A renormalized lower bound for the spin-1 XXZ chain with a Dzyaloshinskii–Moriya term

Each site n ∈ ℤ has a spin Sₙ of length 1 (ħ = 1), and

H = Σₙ [SˣₙSˣₙ₊₁ + SʸₙSʸₙ₊₁ + 2 SᶻₙSᶻₙ₊₁ + SᶻₙSˣₙ₊₁ − SˣₙSᶻₙ₊₁].

Bound the ground-state energy per site, e, by consistent marginals that a matrix-product tensor compresses.

Bounds are rounded outwards (lower ones down, upper ones up). Gaps come from the printed numbers.

Turning every second spin by π about y makes the summand −SˣₙSˣₙ₊₁ + SʸₙSʸₙ₊₁ − 2 SᶻₙSᶻₙ₊₁ − SᶻₙSˣₙ₊₁ + SˣₙSᶻₙ₊₁, and all below is in that frame. Take the matrix-product state with A(+) = [[9, 0], [0, 0]], A(0) = [[0, −4], [−4, 0]] and A(−) = [[0, −1], [1, 4]]. On the entries 11, 12, 22 of a symmetric M, its transfer map M → ΣAMAᵀ is [[81, 0, 17], [0, 15, −4], [17, 8, 16]], with leading eigenvalue 85.15. Contracting with the left and right fixed points [[0.804, 0.011], [0.011, 0.196]] and [[0.804, −0.011], [−0.011, 0.196]] (shown rounded) gives ⟨SˣₙSˣₙ₊₁⟩ = 0.2031, ⟨SʸₙSʸₙ₊₁⟩ = −0.2062, ⟨SᶻₙSᶻₙ₊₁⟩ = 0.8519, ⟨SᶻₙSˣₙ₊₁⟩ = 0.0324 and ⟨SˣₙSᶻₙ₊₁⟩ = −0.0324, so e ≤ −2.177. Bond dimension χ = 48 gives e ≤ −2.288. The best product state found has −2.000, which puts the correlation energy at about 0.288. Gaps to −2.288, in brackets below, are fractions of that.

Minimizing the energy over density matrices of a window whose left and right marginals agree gives e ≥ −3.099 on 2 sites (282%), −2.428 on 3 (49%), −2.386 on 4 (34%) and −2.342 on 5 (19%), the last in 8 s.

Beyond four sites, keep only ω = (1⊗W⊗1)ρ(1⊗W⊗1)ᵀ, of side 9χ², where W sends the inner spins to the product of their matrices: ++ → [[81, 0], [0, 0]], +0 → [[0, −36], [0, 0]], +− → [[0, −9], [0, 0]], 0+ → [[0, 0], [−36, 0]], 00 → [[16, 0], [0, 16]], 0− → [[−4, −16], [0, 4]], −+ → [[0, 0], [9, 0]], −0 → [[4, 0], [−16, −4]], −− → [[−1, −4], [4, 15]], and so on. If R and L multiply in one more spin's matrix on the right and on the left, the next length's ω′ ⪰ 0 has tr_right ω′ = (1⊗R)ω(1⊗R)ᵀ and tr_left ω′ = (L⊗1)ω(L⊗1)ᵀ. The true state meets all these conditions whatever the tensor, so each entry below is a lower bound on e. A column ends when it stalls, closes the gap or grows costly.

sites | side of ρ | the tensor above | a χ = 3 tensor with energy −2.211
6 | 729 | −2.336 (17%), 0.2 s | −2.334 (16%), 2 s
8 | 6561 | −2.324 (13%), 0.3 s | −2.311 (8.0%), 3 s
12 | 3¹² | −2.322 (12%), 0.5 s | −2.305 (5.9%), 7 s
16 | 3¹⁶ | −2.322 (12%), 0.7 s | −2.304 (5.6%), 12 s
24 | 3²⁴ | not run | −2.304 (5.6%), 28 s

Compression leaves a gap of 0.016 at best in this table, 3.4 times smaller than the 0.054 of five full sites. A random χ = 2 tensor gives −2.354 (23%) on 12 sites. Altogether −2.304 ≤ e ≤ −2.288. The lower bound comes from the table's entry for 24 sites and χ = 3, and the upper from the state with χ = 48, by separate certificates that are not printed.

uncertified mean, in the turned frame | optimum on 24 sites, χ = 3 | a trial state of large χ
SˣₙSˣₙ₊₁ | 0.3627 | 0.3488
SʸₙSʸₙ₊₁ | −0.2698 | −0.2612
SᶻₙSᶻₙ₊₁ | 0.5739 | 0.5883
SᶻₙSˣₙ₊₁ | 0.2614 | 0.2511
SˣₙSᶻₙ₊₁ | −0.2614 | −0.2511